Effective mass along ∇x from the ground state's density, in a centred rectangular lattice with plane group c2mm

In the infinite continuum, H = −∇² + (∇²√ρ)/√ρ has ground state √ρ, where

ρ = 1 − C₁ + 0.7 C₂
C₁ = cos x cos y
C₂ = cos 2x

The coordinates are the phases of the reciprocal basis vectors, in which ∇² = ∂x² + 1.5∂y². For small k along ∇x the lowest band is φ|k|². Bound φ = m/m*, which is also a mean-field condensate's superfluid fraction at this density.

Bounds are rounded outwards (lower ones down, upper ones up). Percentages come from the printed numbers.

For periodic u, the state √ρ exp(iκ(x + u)) has energy κ²J, where J = ⟨ρ|∇(x + u)|²⟩ is a mean over the cell. The best u is exact to order κ², so φ = min J. Subdivision and a term-by-term estimate prove 0.12 ≤ ρ ≤ 2.7, so φ ≥ 0.12. By Cauchy–Schwarz, any conserved current also gives a lower bound. A uniform one gives φ ≥ 1/⟨1/ρ⟩ ≥ 0.54, and straight streamlines (Leggett) the mean of each line's harmonic mean, φ ≥ 0.56. At fixed x, ρ averages to 1 + 0.7 cos 2x, so the best u(x) gives the harmonic mean of that, φ ≤ 0.72.

Any u has a residual r = ∇·ρ∇(x + u), and correcting it would lower J by exactly ⟨r (−∇·ρ∇)⁻¹ r⟩. Replacing ρ there by its extremes puts the minimum between J − R/0.12 and J − R/2.7, where R = ⟨r (−∇²)⁻¹ r⟩. These five waves are needed, with −∇²f = tf:

wave | t | mean square
f₁ = sin x cos y | 2.5 | 1/4
f₂ = sin 2x | 4 | 1/2
f₃ = sin 2x cos 2y | 10 | 1/4
f₄ = sin 3x cos y | 10.5 | 1/4
f₅ = sin 4x | 16 | 1/2

∇x·∇C₁ = −f₁ and ∇x·∇C₂ = −2 f₂. So u = 0 has r = f₁ − 1.4 f₂ and R = 1²×(1/4)/2.5 + 1.4²×(1/2)/4 ≈ 0.3450, giving −1.88 ≤ φ ≤ 0.88, which gains nothing from below. Next vary u in f₁ and f₂.

−∇·(C₁∇f₁) = (1/2) f₂ + (5/4) f₃
−∇·(C₂∇f₁) = −(1/4) f₁ + (9/4) f₄
−∇·(C₁∇f₂) = f₁ + 3 f₄
−∇·(C₂∇f₂) = 4 f₅

With coefficients c₁ and c₂, J = 1 − 0.5 c₁ + 1.4 c₂ + 0.58125 c₁² − 0.5 c₁c₂ + 2 c₂². Near its minimum, u = 0.3 f₁ − 0.31 f₂ has J ≈ 0.707 and
r = −0.0075 f₁ − 0.01 f₂ + 0.375 f₃ − 1.4025 f₄ + 0.868 f₅.
Then R ≈ 0.0739 (its largest parts being 63% from f₄, 32% from f₅ and 4.8% from f₃), so 0.09 ≤ φ ≤ 0.68. The best u has the symmetry of ∇x·∇ρ, and all such waves up to a cutoff give:

symmetrized waves in u | J ≤ | φ ≥ | φ ≤ | width/(1 − φ) | time
2 with t ≤ 4 | 0.71 | 0.08 | 0.68 | 154% | 5 ms
5 with t ≤ 14.5 | 0.66 | 0.46 | 0.65 | 49% | 0.7 ms
11 with t ≤ 36 | 0.620 | 0.574 | 0.618 | 11% | 0.7 ms
25 with t ≤ 74.5 | 0.6123 | 0.6085 | 0.6122 | 0.95% | 0.7 ms
57 with t ≤ 170.5 | 0.61150 | 0.61128 | 0.61149 | 0.054% | 1 ms
126 with t ≤ 394 | 0.6114482 | 0.6114450 | 0.6114481 | 0.00080% | 6 ms

So 1.6354617 ≤ m*/m ≤ 1.6354701. Second order in ρ − 1 gives 1 − 0.3450, which is provably too high, by about 11% of 1 − φ. Along ∇y, φ lies in [0.824, 0.825], so that direction is lighter.

Changing the modulation gives:

ρ | second order | certified φ
1 − 0.5 C₁ + 0.35 C₂ | 0.914 | [0.915, 0.916]
1 + 0.5 C₁ − 0.35 C₂ | 0.914 | [0.891, 0.892]
1 + 0.7 C₂ | 0.755 | [0.714, 0.715]